Replacing an exponential by a rational function for an exponential well in two dimensions

(a) A particle in two dimensions has H = −∇² + V with V = −1/r − 12e^(−r) (ħ²/2m = 1). E₀ is its lowest energy with angular momentum ℓ = 2. Enclose E₀ using only rational arithmetic for the lower bound.
(b) As in (a), with V = −2/r − 12e^(−r).
(c) As in (a), with V = −4/r − 12e^(−r).

Bounds are rounded outwards (lower ones down, upper ones up). Gaps and percentages come from the rounded numbers as printed.

(a) Writing ψ = r²e^(2iθ)f(r) makes f a radial function in 6 dimensions, with ∇²f = f″ + 5f′/r and weight r⁵.

For real W(r), integrating ‖f′ + Wf‖² by parts gives H = A†A + U, with A = d/dr + W and U = V + div W − W², where div W = W′ + 5W/r (it is enough to treat f that vanish near r = 0). As A†A ≥ 0, E₀ ≥ inf U, and a number lies under U if the difference can be written with no negative term. Cutting the series of e^r makes the well deeper, so V may be replaced by a rational function under it.

With V ≥ −1/r − 12/(1 + r) and W = 1,
  div W − W² = −(r − 5)/r
  r(r + 1)(U + 19/6) = 13r²/6 − 35r/6 + 4 = (13/6)(r − 35/26)² + 23/312 ≥ 0
so E₀ ≥ −19/6 > −3.167.

With V ≥ −1/r − 12/(1 + r + r²/2) and W = 6/5,
  div W − W² = −6(6r − 25)/(25r)
  r(r² + 2r + 2)(U + 36/25) = 5r² − 14r + 10 = 5(r − 7/5)² + 1/5 ≥ 0
so E₀ ≥ −36/25 = −1.44.

With V ≥ −1/r − 12/(1 + r + r²/2 + r³/6) and W = 9/8,
  div W − W² = −9(9r − 40)/(64r)
  r(r³ + 3r² + 6r + 6)(U + 81/64) = 37r³/8 + 111r²/8 − 177r/4 + 111/4 = (r − 1)²(37r/8 + 177/8) + (r − 37/16)² + 71/256 ≥ 0
so E₀ ≥ −81/64 > −1.266.

Upper bound. With the true V, f = e^(−ar) has ⟨H⟩ = a² − 2a/5 − 12(2a/(2a + 1))⁶, least near a = 1.29. For a = 4/3, E₀ ≤ 16/9 − 8/15 − 12(8/11)⁶ < −0.531.

So −1.266 ≤ E₀ ≤ −0.531, a gap of 44% of the kinetic energy (1.68). Numerically (uncertified) E₀ ≈ −0.5384. On the same scale the lower bounds −3.167, −1.440 and −1.266 miss it by 156%, 54% and 43%, and the upper by 0.44%.

(b) With V ≥ −2/r − 12/(1 + r) and W = 3/2,
  div W − W² = −3(3r − 10)/(4r)
  r(r + 1)(U + 29/8) = 11r²/8 − 41r/8 + 11/2 = (11/8)(r − 2)² + 3r/8 ≥ 0
so E₀ ≥ −29/8 = −3.625.

With V ≥ −2/r − 12/(1 + r + r²/2) and W = 4/3,
  div W − W² = −4(4r − 15)/(9r)
  r(r² + 2r + 2)(U + 61/30) = 23r³/90 + 233r²/45 − 637r/45 + 28/3 = (r − 1)²(23r/90 + 76/45) + 4(r − 331/240)² + 173/4800 ≥ 0
so E₀ ≥ −61/30 > −2.034.

With V ≥ −2/r − 12/(1 + r + r²/2 + r³/6) and W = 13/10,
  div W − W² = −13(13r − 50)/(100r)
  r(r³ + 3r² + 6r + 6)(U + 7/4) = 3r⁴/50 + 117r³/25 + 693r²/50 − 1116r/25 + 27 = (r − 1)²(3r²/50 + 24r/5 + 107/5) + 2(r − 83/50)² + 111/1250 ≥ 0
so E₀ ≥ −7/4 = −1.75.

Upper bound. With the true V, f = e^(−ar) has ⟨H⟩ = a² − 4a/5 − 12(2a/(2a + 1))⁶, least near a = 1.47. For a = 3/2, E₀ ≤ 9/4 − 6/5 − 12(3/4)⁶ = −5559/5120 < −1.085.

So −1.750 ≤ E₀ ≤ −1.085, a gap of 30% of the kinetic energy (2.20). Numerically (uncertified) E₀ ≈ −1.0945. On the same scale the lower bounds −3.625, −2.034 and −1.750 miss it by 115%, 43% and 30%, and the upper by 0.43%.

(c) With V ≥ −4/r − 12/(1 + r) and W = 3/2,
  div W − W² = −3(3r − 10)/(4r)
  r(r + 1)(U + 24/5) = 51r²/20 − 119r/20 + 7/2 = (51/20)(r − 7/6)² + 7/240 ≥ 0
so E₀ ≥ −24/5 = −4.8.

With V ≥ −4/r − 12/(1 + r + r²/2) and W = 5/3,
  div W − W² = −25(r − 3)/(9r)
  r(r² + 2r + 2)(U + 10/3) = 5r³/9 + 49r²/9 − 128r/9 + 26/3 = (r − 1)²(5r/9 + 41/9) + 2(r − 17/12)² + 7/72 ≥ 0
so E₀ ≥ −10/3 > −3.334.

With V ≥ −4/r − 12/(1 + r + r²/2 + r³/6) and W = 5/3,
  div W − W² = −25(r − 3)/(9r)
  r(r³ + 3r² + 6r + 6)(U + 3) = 2r⁴/9 + 5r³ + 43r²/3 − 134r/3 + 26 = (r − 1)²(2r²/9 + 49r/9 + 7199/288) + (1/288)(r − 17)² ≥ 0
so E₀ ≥ −3.

Upper bound. With the true V, f = e^(−ar) has ⟨H⟩ = a² − 8a/5 − 12(2a/(2a + 1))⁶, least near a = 1.80. For a = 7/4, E₀ ≤ 49/16 − 14/5 − 12(7/9)⁶ < −2.394.

So −3.000 ≤ E₀ ≤ −2.394, a gap of 19% of the kinetic energy (3.27). Numerically (uncertified) E₀ ≈ −2.4111. On the same scale the lower bounds −4.800, −3.334 and −3.000 miss it by 73%, 28% and 18%, and the upper by 0.52%.